Casimir inequalities for a spin-1 Heisenberg strip with four sites, one triangle and one square per cell

Each cell n ∈ ℤ has spins aₙ, bₙ, cₙ and dₙ of length 1 (ħ = 1), and

H = Σₙ [2 (aₙ·bₙ + bₙ·cₙ + aₙ·cₙ + aₙ·dₙ + dₙ·cₙ₊₁) + bₙ·aₙ₊₁ + cₙ·bₙ₊₁].

Bound the ground-state energy per cell, e, in exact rationals by adding angular momenta.

Bounds and percentage ranges are rounded outwards (lower ends down, upper ends up). The gap and percentages come from the printed bounds.

Averaged over n, let x = ⟨aₙ·bₙ + bₙ·cₙ⟩/2, y = ⟨aₙ·cₙ⟩, z = ⟨aₙ·dₙ + dₙ·cₙ₊₁⟩/2 and u = ⟨bₙ·aₙ₊₁ + cₙ·bₙ₊₁⟩/2, so that e = 4x + 2y + 4z + 2u. A block here is two groups of spins, with one coupling inside each and one between them. The pairs in a group of total length A add up to [A(A + 1) − Σs(s + 1)]/2, and groups of lengths A ≥ B have a scalar product in [−B(A + 1), AB]. A block's lowest level, averaged over its images under the lattice's symmetries, is a linear inequality on the means, and a linear program combines these.

Single bonds give x ≥ −2, y ≥ −2, z ≥ −2 and u ≥ −2, so e ≥ −8 − 4 − 8 − 4 = −24.

Blocks of three spins:
- (a₁ + b₁ + c₁)² ≥ 0 puts its three pairs' sum at or above (0 − 3×2)/2, so 2x + y ≥ −3 (the last optimum had −6).
- d₁·(a₁ + c₂) ≥ −1×(2 + 1), so z ≥ −3/2 (was −2).
- a₂·(b₁ + d₂) ≥ −1×(2 + 1), so z + u ≥ −3 (was −4).
Then e = 2(2x + y) + 2z + 2(z + u) ≥ −6 − 3 − 6 = −15. An optimal point is x = −1, y = −1, z = −3/2, u = −3/2. Such blocks of four, five or six gain nothing in x, y, z and u alone.

Bring in the uncoupled p = ⟨cₙ·dₙ + dₙ·aₙ₊₁⟩/2 and q = ⟨bₙ·dₙ + dₙ·bₙ₊₁⟩/2, which must cancel in the end:
- With b₁ + c₁ + d₁ of length 0, 1, 2 or 3, 2 a₁·(b₁ + c₁ + d₁) + b₁·c₁ + b₁·d₁ + c₁·d₁ is at least 0 − 3 = −3, −4 − 2 = −6, −6 + 0 = −6 or −8 + 3 = −5, so 3x + 2y + 2z + p + q ≥ −6.
- a₂·(b₁ + b₂ + d₂) ≥ −1×(3 + 1), so x + z + u ≥ −4.
- With b₁ + a₂ of length 0, 1 or 2, −d₁·(b₁ + a₂) + b₁·a₂ is at least 0 − 2 = −2, −1 − 1 = −2 or −2 + 1 = −1, so u − p − q ≥ −2.
Then e = (3x + 2y + 2z + p + q) + (x + z + u) + z + (u − p − q) ≥ −6 − 4 − 3/2 − 2 = −27/2 = −13.5. An optimal point is x = −1, y = −1/4, z = −3/2, u = −3/2, p = 1/2, q = 0.

All two-group blocks of up to six among seven consecutive spins (ordered a₁, b₁, c₁, d₁, a₂, …), with 15 unknowns, give e ≥ −25/2 = −12.5 from 4 inequalities, a separate certificate that is not printed. The uncoupled p and q were picked with hindsight, by trying subsets of the means in this program's certificate.

From above, take products of blocks in which two groups at full length are coupled to their least total spin. The projection theorem gives the moments, and a bond between blocks has their product. Periods of 1 and 2 cells were searched.
- Single spins, repeated every cell: point a₁, c₁ up and b₁, d₁ down. Then x = −1, y = 1, z = −1 and u = −1, so e ≤ −8.
- Pairs: nothing lower was found.
- Up to four spins, repeated every cell: couple a₁ + c₂ (spin 2) with d₁ to total spin 1, pointing up, so that, for example, ⟨a₁·d₁⟩ = −3/2, ⟨aᶻ₁⟩ = 3/4 and ⟨dᶻ₁⟩ = −1/2; point b₁ down. Then x = −3/4, y = 9/16, z = −3/2 and u = −3/4, so e ≤ −75/8 = −9.375.

Numerically, weighted clusters of 8 spins certify e ≥ −12.043 (0.2 s for the best cluster tried), and a matrix-product state of bond dimension 32 certifies e ≤ −11.128 (2 s). The gap between the rational bounds −25/2 (from all two-group blocks) and −75/8 is 3.13, about 28% of |e| ≈ 11.128. By the numerical bounds, the rational lower bound's own error is 14 to 44% of that gap.

The matrix-product state has x = −1.1657, y = 0.4719, z = −1.4162, u = −0.8725, p = −0.2843 and q = 0.6388 (uncertified). Its excess over −27/2, which includes its own error, is the sum of each inequality's slack times its multiplier:

inequality | slack | multiplier | product
3x + 2y + 2z + p + q ≥ −6 | 0.9688 | 1 | 0.9688
x + z + u ≥ −4 | 0.5456 | 1 | 0.5456
z ≥ −3/2 | 0.0838 | 1 | 0.0838
u − p − q ≥ −2 | 0.7730 | 1 | 0.7730

These products, from the rounded means, add up to 2.3712.